Testing a 2-RDM bound against second-order perturbation theory: 6 electrons in 6 orbitals of the cation B=[NH+]CC[SiH3] with its C3–C4–Si–H12 dihedral at 0°

The cation C₂H₉BNSi⁺ (SMILES B=[NH+]CC[SiH3], with its heavy atoms numbered from the left), turned about its C4–Si bond so that the dihedral C3–C4–Si–H12 is 0° (from 42°). Bond lengths in Å: C4–Si 1.92; C4–H10 1.09; Si–H12 1.51. We keep 6 electrons in 6 localized RHF/6-31G orbitals, and freeze the other 40. Filled in the mean field: 1 = σ(C4–H10), 2 = σ(C4–Si), 3 = σ(Si–H12). Empty: 4 = σ*(C4–Si), 5 = σ*(Si–H12), 6 = σ*(C4–H10).

H = Σ h_pq E_pq + ½ Σ (pq|rs)(E_pq E_rs − δ_qr E_ps), where E_pq = a_p†a_q + b_p†b_q, and a and b annihilate up and down electrons. Our bounds are for this finite model, defined by these rounded integrals, with h_pq = h_qp, (pq|rs) = (qp|rs) = (rs|pq) and all others zero. Repulsion integrals under 8 were replaced by their mean field. All energies are in millihartree.
h11 = −2639, h22 = −2644, h33 = −2160, h44 = −1835, h55 = −1567, h66 = −1772, h12 = −147, h13 = 8, h14 = −64, h16 = −206, h23 = −86, h24 = −201, h25 = −18, h26 = −43, h34 = 94, h35 = −32, h45 = 92, h46 = −29, h56 = 19
(11|11) = 676, (11|22) = 403, (11|33) = 181, (11|44) = 340, (11|55) = 200, (11|66) = 632, (22|22) = 578, (22|33) = 274, (22|44) = 457, (22|55) = 297, (22|66) = 406, (33|33) = 558, (33|44) = 289, (33|55) = 479, (33|66) = 181, (44|44) = 416, (44|55) = 307, (44|66) = 345, (55|55) = 456, (55|66) = 199, (66|66) = 639
(12|12) = 22, (14|14) = 14, (16|16) = 157, (24|24) = 105, (25|25) = 14, (26|26) = 21, (34|34) = 15, (35|35) = 119, (45|45) = 21, (46|46) = 15
(11|12) = 21, (11|14) = 8, (11|15) = 16, (11|24) = 105, (11|25) = −19, (11|26) = 25, (11|34) = −18, (11|35) = 22, (11|45) = −22, (22|12) = 22, (22|14) = 19, (22|16) = 91, (22|23) = 12, (22|24) = 81, (22|34) = −29, (22|35) = 43, (22|45) = −36, (33|14) = 9, (33|15) = −8, (33|16) = 21, (33|24) = −42, (33|25) = 33, (33|35) = −89, (33|45) = −12, (44|12) = 13, (44|14) = 13, (44|16) = 75, (44|24) = 43, (44|34) = −13, (44|35) = 43, (44|45) = −16, (55|14) = 10, (55|16) = 23, (55|24) = −42, (55|25) = 23, (55|35) = −63, (66|12) = 13, (66|15) = 15, (66|16) = −16, (66|24) = 112, (66|25) = −19, (66|26) = 17, (66|34) = −18, (66|35) = 21, (66|45) = −24
(12|14) = 15, (12|16) = 8, (12|26) = 18, (12|46) = 14, (14|26) = 13, (14|46) = 12, (16|24) = 45, (16|45) = −11, (23|25) = 8, (23|34) = −8, (23|35) = 10, (23|45) = −9, (24|25) = −15, (24|35) = −10, (24|45) = −14, (25|34) = −8, (25|45) = −11, (26|46) = 16, (34|45) = 15

To see why a bound on the energy E of the lowest singlet is loose, we weaken the correlation. Let F = Σ ε_p n_p, where ε is the diagonal of the Fock matrix, and replace H by F + λ(H − F). Does the bound get the energy right to second order in λ, and which conditions make it do so? The variational 2-RDM (two-electron reduced density matrix) lower bound, or bootstrap, is a semidefinite program. Its unknowns are the one- and two-body moments (expectation values), and it minimizes ⟨H⟩ under conditions that the true state meets. The moments that it finds, the minimizer, need not be those of any state. They can be taken real, and averaged over spin rotations. We start with the sum rules ⟨N⟩ = 6, ⟨E_pq N⟩ = 6⟨E_pq⟩ and ⟨S²⟩ = 0, and with ⟨O†O⟩ ≥ 0 for every O that removes two electrons (the P condition), adds two (Q) or moves one (G). At each step we try further conditions, shortlist them by their results, and from that list keep the cheapest that gains at least half as much as the best, as λ → 0 when we aim at weak coupling and otherwise at λ = 1.

For orbital 1, say, α1 = a1†a1, β1 = b1†b1, α1′ = 1 − α1, n1 = E11, m1 = 2 − n1, S1 is its spin, and z1, s1 and d1 project on zero, single and double occupation. A configuration lists the number of electrons in each orbital. The upper bound comes from a trial state, here the lowest singlet eigenvector, at −9724.999. Its main configurations, with their weights rounded down, are 222000 97.2%, 220020 0.92%, 022002 0.78%, 202200 0.67%, 112101 0.18%, 211110 0.02%. Numbers are computed in floating point unless they are called proved. Proved bounds are rounded outwards. Unproved energies and gains can be off by 1 in their last digit, as we round them so that they add up. Working uses the printed numbers, an expectation value given without working uses the unrounded moments, and a 0 may be a small number rounded.

The ε_p = h_pp + Σ_i [2(pp|ii) − (pi|pi)], summed over filled i, are −817, −734, −692, 203, 252 and 488. The mean-field determinant has ⟨H⟩ = −9686.
Second-order perturbation theory lowers the energy by λ² times the sum over excitations of a squared matrix element divided by the rise in F. That is 157²/2610 ≈ 9.44 for 11→66, 119²/1888 ≈ 7.50 for 33→55, 105²/1874 ≈ 5.88 for 22→44, 4(13² − 13·45 + 45²)/2242 ≈ 2.87 for 12→46, 2·15²/1923 ≈ 0.23 for 22→45, 21²/2444 ≈ 0.18 for 22→66, 4(10² − (−10)·(−8) + 8²)/1881 ≈ 0.18 for 23→45, 15²/1790 ≈ 0.13 for 33→44 and 0.20 for the rest, which add up to 26.61.

At λ = 1, ½ and ¼, the lowest singlet's energy less the determinant's, divided by λ², is −38.999, −31.522 and −28.845. The gaps that P, Q and G leave, divided by λ², are 1.931, 1.401 and 1.215. Their limit as λ → 0 comes from another semidefinite program, for the first- and second-order changes in the moments, and is 1.070. It isn't zero, so P, Q and G get even the second-order energy wrong.

Step 1. We aim at weak coupling, and look at λ = ¼, with the lowest eigenvector there as the trial state. We show a few of the moments, rounded, in units of 10⁻⁶. We mostly pick ones that differ a lot from the trial state's, or that a test below depends on.
moment | meaning | trial state | minimizer
z2 | σ(C4–Si) empty | 247 | 286
m3n6 | holes in σ(Si–H12) times electrons in σ*(C4–H10) | 0 | 738
n5n6 | electrons in σ*(Si–H12) times electrons in σ*(C4–H10) | 0 | 750
S1·S2 | spin correlation of σ(C4–H10) and σ(C4–Si) | −27 | −19
S2·S4 | spin correlation of σ(C4–Si) and σ*(C4–Si) | −58 | −52
E42² | a pair from σ(C4–Si) to σ*(C4–Si) | −30370 | −31924
E61² | a pair from σ(C4–H10) to σ*(C4–H10) | −32755 | −33673
Against the trial state, the minimizer changes the terms of H that move no electrons by +0.077. Among the others, it saves most on moving a pair from σ(C4–Si) to σ*(C4–Si) (−0.041), then a pair from σ(C4–H10) to σ*(C4–H10) (−0.036), then two electrons from σ(C4–Si) and σ(Si–H12) to σ*(C4–Si) and σ*(Si–H12) (−0.025).
With K = n4 + n5 + n6 electrons excited, ⟨K(K − 1)⟩/⟨K⟩ would be 1 for double excitations alone. It is 1.00 in the trial state and 2.09 in the minimizer, whose excitations come in larger bunches.

To leading order, a double excitation's probability is the square of its amplitude, the moment that moves two electrons from given filled to given empty spin orbitals. So the sum of those squares, divided by half the number of excited electrons, should be at most 1 to that order. It is 1.000 in the trial state and 1.063 in the minimizer, which gets more amplitude than it pays for in excited electrons.

To find the numbered tests, we scan thousands of simple inequalities at the minimizer, and pick a few that it breaks, favouring short ones with a large estimated gain.

(1) W = 3 S2·S4 + S1·S2 vanishes unless σ(C4–Si) has an unpaired electron. If only orbital 4 has one too, W ≥ −9/4, and if only 1 has, W ≥ −¾. If both have, W is 1 in the quartet and −1 ± ½√7 in the doublets. So, rounding down, W ≥ −(19/8) s2.
⟨(19/8) s2 + 3 S2·S4 + S1·S2⟩ = (19/8)(58) + 3(−52) + (−19) ≈ −37, which is impossible. The trial state gives 25.1. Mixing in 37/62.1 ≈ 60% of the trial state would repair it, so alone it can close at most that much of the gap.

(2) The spin of σ*(C4–Si) can couple to σ(C4–Si) only while that holds one electron, and S2·S4 is −¾ in a singlet and ¼ in a triplet. So S2·S4 ≥ −¾ s2.
⟨¾ s2 + S2·S4⟩ = ¾(58) + (−52) = −8.5, which is impossible. The trial state gives 13.4.

Erdahl's T1 condition is ⟨O†O + OO†⟩ ≥ 0 for any sum O of products of three annihilators. The three-body terms cancel. T2 is like T1, but for products of a creator followed by two annihilators. T2′ extends T2 by letting each of its two squares add its own single annihilators, on any of the same orbitals, to O. Three sets in braces give the orbitals for each of O's three factors. Doublet or quartet limits O to that spin. Three-positivity is ⟨O†O⟩ ≥ 0 for every O with terms of degree one and three, with the three-body moments as new unknowns.
A condition's cost is its number of Lagrange multipliers: one for an equation or inequality, and r(r + 1)/2 for each spin block with r rows, which makes 2034 for P, Q and G.
Several candidates are chosen in advance, with each factor on all the filled or all the empty orbitals. They include two blocks of T2′ that we already expect, together, to get the second order right. To search for good orbitals for another condition, we estimate the gains of many choices at the λ that we look at, solve with up to three of the most promising, and list the best at that λ. Other candidates may just take the orbitals of a numbered test. In all we solve with 21 conditions, and list 13.
condition | cost | gap/λ² at 1 | at ½ | at ¼ | as λ → 0
(1) alone | 1 | 1.927 | 1.355 | 1.170 | 1.036
(2) for every choice of orbitals | 30 | 1.929 | 1.373 | 1.178 | 1.033
T1 on {1,2,3}{4,5,6}{4,5,6} | 423 | 0.732 | 0.276 | 0.223 | 0.214
T2 on {4,5,6}†{1,2,3}{1,2,3} | 423 | 1.931 | 1.401 | 1.215 | 1.070
T2′ on {1,2,3}†{4,5,6}{4,5,6} | 825 | 1.079 | 0.413 | 0.219 | 0.086
T2′ on {4,5,6}†{1,2,3}{1,2,3} | 825 | 1.172 | 0.418 | 0.189 | 0.037
three-positivity on {3,4,5} | 1094 | 1.421 | 0.873 | 0.720 | 0.622
quartet T2 on {1,2,3,4,5}†{2,4,5,6}{3,4,5,6} | 1275 | 0.741 | 0.416 | 0.344 | 0.301
T2′ on {2,3,4,5}†{2,3}{3,4,5} | 1588 | 1.144 | 0.743 | 0.624 | 0.538
doublet T2 on {2,3,4,5}†{2,3,4}{2,3,5} | 1596 | 1.169 | 0.753 | 0.630 | 0.540
T2′ on {1,2,3}†{4,5,6}{4,5,6} plus T2′ on {4,5,6}†{1,2,3}{1,2,3} | 1650 | 0.950 | 0.321 | 0.137 | 0.000
T2 on {4,5,6}†{1,2,3}{4,5,6} | 1863 | 0.694 | 0.237 | 0.171 | 0.159
doublet T1 | 2485 | 0.208 | 0.049 | 0.026 | 0.026
The cheapest that gets the second order right, to these digits, is T2′ on {1,2,3}†{4,5,6}{4,5,6} plus T2′ on {4,5,6}†{1,2,3}{1,2,3}. We keep T1 on {1,2,3}{4,5,6}{4,5,6}.

Step 2. We aim at weak coupling, and look at λ = ¼, with the lowest eigenvector there as the trial state.
moment | meaning | trial state | minimizer
d6 | σ*(C4–H10) doubly occupied | 273 | 282
m3n6 | holes in σ(Si–H12) times electrons in σ*(C4–H10) | 0 | 480
n5n6 | electrons in σ*(Si–H12) times electrons in σ*(C4–H10) | 0 | 484
S1·S6 | spin correlation of σ(C4–H10) and σ*(C4–H10) | −57 | −58
E42E52 | electrons from σ(C4–Si) to σ*(C4–Si) and from σ(C4–Si) to σ*(Si–H12) | 4138 | 5941
⟨K(K − 1)⟩/⟨K⟩ is 1.64, against 1.00 in the trial state.

The ratio of squared amplitudes to excited pairs is now 1.012.

(3) The spin of σ*(C4–H10) can't pair fully with σ(C4–H10) and σ*(C4–Si) at once. They have spin j ≤ 1, and its product with a spin ½ is at least −(j + 1)/2. So S6·(S1 + S4) ≥ −s6.
⟨s6 + S1·S6 + S4·S6⟩ = 78 + (−58) + (−25) = −5, which is impossible. The trial state gives 3.8.

(4) W = 2 S1·S6 + S4·S6 vanishes unless σ*(C4–H10) has an unpaired electron. If only orbital 1 has one too, W ≥ −3/2, and if only 4 has, W ≥ −¾. If both have, W is ¾ in the quartet and −¾ ± ½√3 in the doublets. So, rounding down, W ≥ −(13/8) s6.
⟨(13/8) s6 + 2 S1·S6 + S4·S6⟩ = (13/8)(78) + 2(−58) + (−25) = −14.25, which is impossible. The trial state gives 1.4.

We can ask that a few orbitals have a positive reduced density matrix, with only the electron numbers and spins that the other orbitals can complete. Its higher moments are new unknowns, shared with any other condition on those orbitals.
We solve with 11 conditions, and list 9.
condition | cost | gap/λ² at 1 | at ½ | at ¼ | as λ → 0
(4) alone | 1 | 0.723 | 0.253 | 0.193 | 0.181
density matrix of {1,4,6} | 105 | 0.605 | 0.203 | 0.160 | 0.153
quartet T1 | 210 | 0.707 | 0.269 | 0.217 | 0.212
T2′ on {1,2,3}†{4,5,6}{4,5,6} | 825 | 0.599 | 0.160 | 0.073 | 0.035
T2′ on {1,4,6}†{1,2}{2,4,6} | 981 | 0.577 | 0.200 | 0.155 | 0.146
T2′ on {1,2,3}†{4,5,6}{4,5,6} plus T2′ on {4,5,6}†{1,2,3}{1,2,3} | 1650 | 0.546 | 0.142 | 0.059 | 0.000
density matrices of {1,2,4,6} and {2,3,4,5} | 1720 | 0.171 | 0.029 | 0.008 | 0.000
T2 on {4,5,6}†{1,2,3}{4,5,6} | 1863 | 0.596 | 0.200 | 0.153 | 0.144
T2 on {1,2,4,5,6}†{1,2}{1,4,6} | 1865 | 0.496 | 0.162 | 0.131 | 0.133
The cheapest that gets the second order right, to these digits, is T2′ on {1,2,3}†{4,5,6}{4,5,6} plus T2′ on {4,5,6}†{1,2,3}{1,2,3}. We keep T2′ on {1,2,3}†{4,5,6}{4,5,6}.

Step 3. We aim at full strength, and look at λ = 1. The unit is now 10⁻⁵.
moment | meaning | trial state | minimizer
m1m3 | holes in σ(C4–H10) times holes in σ(Si–H12) | 37 | 1934
m1n5 | holes in σ(C4–H10) times electrons in σ*(Si–H12) | 37 | 1925
m3n6 | holes in σ(Si–H12) times electrons in σ*(C4–H10) | 37 | 1941
S2·S6 | spin correlation of σ(C4–Si) and σ*(C4–H10) | 47 | 63
E61E42 | electrons from σ(C4–H10) to σ*(C4–H10) and from σ(C4–Si) to σ*(C4–Si) | −7563 | −7969
Against the trial state, the minimizer changes the terms of H that move no electrons by +1.40. Among the others, it saves most on moving two electrons from σ(C4–H10) and σ(C4–Si) to σ*(C4–Si) and σ*(C4–H10) (−0.43), then a pair from σ(C4–H10) to σ*(C4–H10) (−0.25), then a pair from σ(C4–Si) to σ*(C4–H10) (−0.17).
⟨K(K − 1)⟩/⟨K⟩ is 1.89, against 1.04 in the trial state.

(5) This tests the amplitude for moving an electron from σ(C4–H10) to σ*(Si–H12) with the T1 operators u = a1b1a6, v = a1b5a6 and w = a2b2a6, writing (u,v) for ⟨u†v + vu†⟩.
(u,u) = ⟨α1β1α6 + α1′β1′α6′⟩ = ⟨α6 + α1′β1′ − α1′α6 − β1′α6⟩ = 936 + 832 − 914 − 846 = 8
(v,v) = ⟨α1β5α6 + α1′β5′α6′⟩ = ⟨α1′ − α1′β5 − α1′α6 + β5α6⟩ = 941 − 475 − 914 + 479 = 31
(w,w) = ⟨α2β2α6 + α2′β2′α6′⟩ = ⟨α6 + α2′β2′ − α2′α6 − β2′α6⟩ = 936 + 767 − 86 − 127 = 1490
(u,v) = ⟨−b5†b1α1′ + b5†b1α6⟩ = −27 + (−30) = −57
(u,w) = ⟨a2†b2†b1a1⟩ = 180
(v,w) = ⟨a1†b5†b2a2⟩ = 4
For O = 6u + 4v − w, (O,O) = 36(8) + 16(31) + 1490 + 48(−57) − 12(180) − 8(4) = −2654, which is impossible. The trial state gives 693. So alone it can close at most 2654/3347 ≈ 79% of the gap.

(6) The spin of σ(C4–Si) can couple to σ*(C4–H10) only while that holds one electron. So S2·S6 ≤ ¼ s6.
⟨¼ s6 − S2·S6⟩ = ¼(178) − 63 = −18.5, which is impossible. The trial state gives 0.8.

Braces limit O to some orbitals.
We solve with 11 conditions, and list 7.
condition | cost | gap/λ² at 1 | at ½ | at ¼ | as λ → 0
(5) alone | 1 | 0.576 | 0.154 | 0.071 | 0.035
(6) alone | 1 | 0.586 | 0.159 | 0.073 | 0.035
T1 on {1,2,3}{1,2,3}{4,5,6} | 423 | 0.533 | 0.131 | 0.055 | 0.014
T2 on {1,2,3}†{1,2,3}{4,5,6} | 1863 | 0.557 | 0.131 | 0.053 | 0.011
T2′ on {1,2,4,6} | 2928 | 0.405 | 0.103 | 0.042 | 0.004
T2′ on {1,2,4,5,6}†{2,4,6}{1,2,4,6} | 4120 | 0.338 | 0.081 | 0.034 | 0.005
T2 on {1,2,3,4,5,6}†{1,4,6}{1,2,4,6} | 4761 | 0.313 | 0.079 | 0.034 | 0.008
The tightest as λ → 0 is T2′ on {1,2,4,6}, but at λ = 1 it is T2 on {1,2,3,4,5,6}†{1,4,6}{1,2,4,6}. We keep T2′ on {1,2,4,6}.

Step 4. We aim at full strength, and look at λ = 1. The unit is now 10⁻⁴.
moment | meaning | trial state | minimizer
m1n5 | holes in σ(C4–H10) times electrons in σ*(Si–H12) | 4 | 180
m2m3 | holes in σ(C4–Si) times holes in σ(Si–H12) | 8 | 50
m3n6 | holes in σ(Si–H12) times electrons in σ*(C4–H10) | 4 | 181
n5n6 | electrons in σ*(Si–H12) times electrons in σ*(C4–H10) | 4 | 181
E61E42 | electrons from σ(C4–H10) to σ*(C4–H10) and from σ(C4–Si) to σ*(C4–Si) | −756 | −782
Against the trial state, the minimizer changes the terms of H that move no electrons by +0.95. Among the others, it saves most on moving two electrons from σ(C4–H10) and σ(C4–Si) to σ*(C4–Si) and σ*(C4–H10) (−0.29), then a pair from σ(C4–H10) to σ*(C4–H10) (−0.12), then a pair from σ(Si–H12) to σ*(C4–Si) (−0.11).
⟨K(K − 1)⟩/⟨K⟩ is 1.82, against 1.04 in the trial state.

(7) This tests the amplitude for moving an electron from σ(Si–H12) to σ*(C4–Si) with the T2 operators u = b3†a2a3, v = b3†a2a4 and w = b2†a3a4.
(u,u) = ⟨α2α3β3′ + α2′α3′β3⟩ = ⟨β3′ + α2′α3′ − α2′β3′ − α3′β3′⟩ = 99 + 12 − 14 − 96 = 1
(v,v) = ⟨α2β3′α4 + α2′β3α4′⟩ = ⟨α2′ − α2′β3′ − α2′α4 + β3′α4⟩ = 88 − 14 − 83 + 13 = 4
(w,w) = ⟨β2′α3α4 + β2α3′α4′⟩ = ⟨α3′ − β2′α3′ + β2′α4 − α3′α4⟩ = 99 − 14 + 76 − 13 = 148
(u,v) = ⟨−a4†a3α2′ + a4†a3β3′⟩ = −(−5) + 1 = 6
(u,w) = ⟨a4†b3†b2a2⟩ = 4
(v,w) = ⟨−a3†b3†b2a2⟩ = −18
For O = 8u − 6v − w, (O,O) = 64(1) + 36(4) + 148 − 96(6) − 16(4) + 12(−18) = −500, which is impossible. The trial state gives 179.

(8) This tests the amplitude for moving an electron from σ(C4–H10) to σ*(Si–H12) with the T1 operators u = a1b1a6, v = a1b5a6 and w = b1a5a6.
(u,u) = ⟨α1β1α6 + α1′β1′α6′⟩ = ⟨α6 + α1′β1′ − α1′α6 − β1′α6⟩ = 93 + 82 − 90 − 83 = 2
(v,v) = ⟨α1β5α6 + α1′β5′α6′⟩ = ⟨α1′ − α1′β5 − α1′α6 + β5α6⟩ = 93 − 45 − 90 + 45 = 3
(w,w) = ⟨β1α5α6 + β1′α5′α6′⟩ = ⟨β1′ − β1′α5 − β1′α6 + α5α6⟩ = 93 − 45 − 83 + 45 = 10
(u,v) = ⟨−b5†b1α1′ + b5†b1α6⟩ = −2 + (−4) = −6
(u,w) = ⟨a5†a1β1′ − a5†a1α6⟩ = 2 − (−3) = 5
(v,w) = ⟨−a1†b5†b1a5⟩ = 1
For O = 4u + 3v − w, (O,O) = 16(2) + 9(3) + 10 + 24(−6) − 8(5) − 6(1) = −121, which is impossible. The trial state gives 54.

We solve with 8 conditions, and list 7.
condition | cost | gap/λ² at 1 | at ½ | at ¼ | as λ → 0
(7) with any coefficients | 6 | 0.387 | 0.098 | 0.040 | 0.004
T1 on {1}{6}{1,5} | 7 | 0.389 | 0.099 | 0.042 | 0.004
T2′ on {4,5,6}†{1,2,3}{1,2,3} | 825 | 0.397 | 0.101 | 0.041 | 0.000
T2 on {4,5,6}†{1,2,3}{4,5,6} | 1863 | 0.387 | 0.100 | 0.041 | 0.004
quartet T2 | 4095 | 0.152 | 0.026 | 0.007 | 0.000
three-positivity on {2,3,4,5} | 5732 | 0.181 | 0.034 | 0.010 | 0.000
T2′ on {1,2,3,5}†{1,2,3}{1,2,3,4,5,6} | 8436 | 0.182 | 0.039 | 0.014 | 0.002
The cheapest that gets the second order right, to these digits, is T2′ on {4,5,6}†{1,2,3}{1,2,3}. We keep quartet T2.

At λ = 1 the gap is now 0.152, and the error in the second-order energy has gone from 1.070 to 0.000. Leaving out each addition in turn would lose 0.001, 0.019, 0.055 and 0.253 at λ = 1. For comparison, P, Q and G would leave 0.193 with all of T1 at a cost of 2695, or 0.012 with all of T2′ at a cost of 30201.

For the conditions that we kept, the Lagrange multipliers write H as a constant plus terms with nonnegative expectation values (a sum-of-squares certificate, too long to print). Rounding them and the trial state, checking in exact arithmetic and rounding the result outwards proves −9725.151 ≤ E ≤ −9724.998.
Evaluating the certificate in the trial state shows where the remaining gap is, rounded so as to add up: 0.018 in P, 0.016 in Q, 0.058 in G, 0.001 in T1 on {1,2,3}{4,5,6}{4,5,6}, 0.006 in T2′ on {1,2,3}†{4,5,6}{4,5,6}, 0.010 in T2′ on {1,2,4,6} and 0.043 in quartet T2.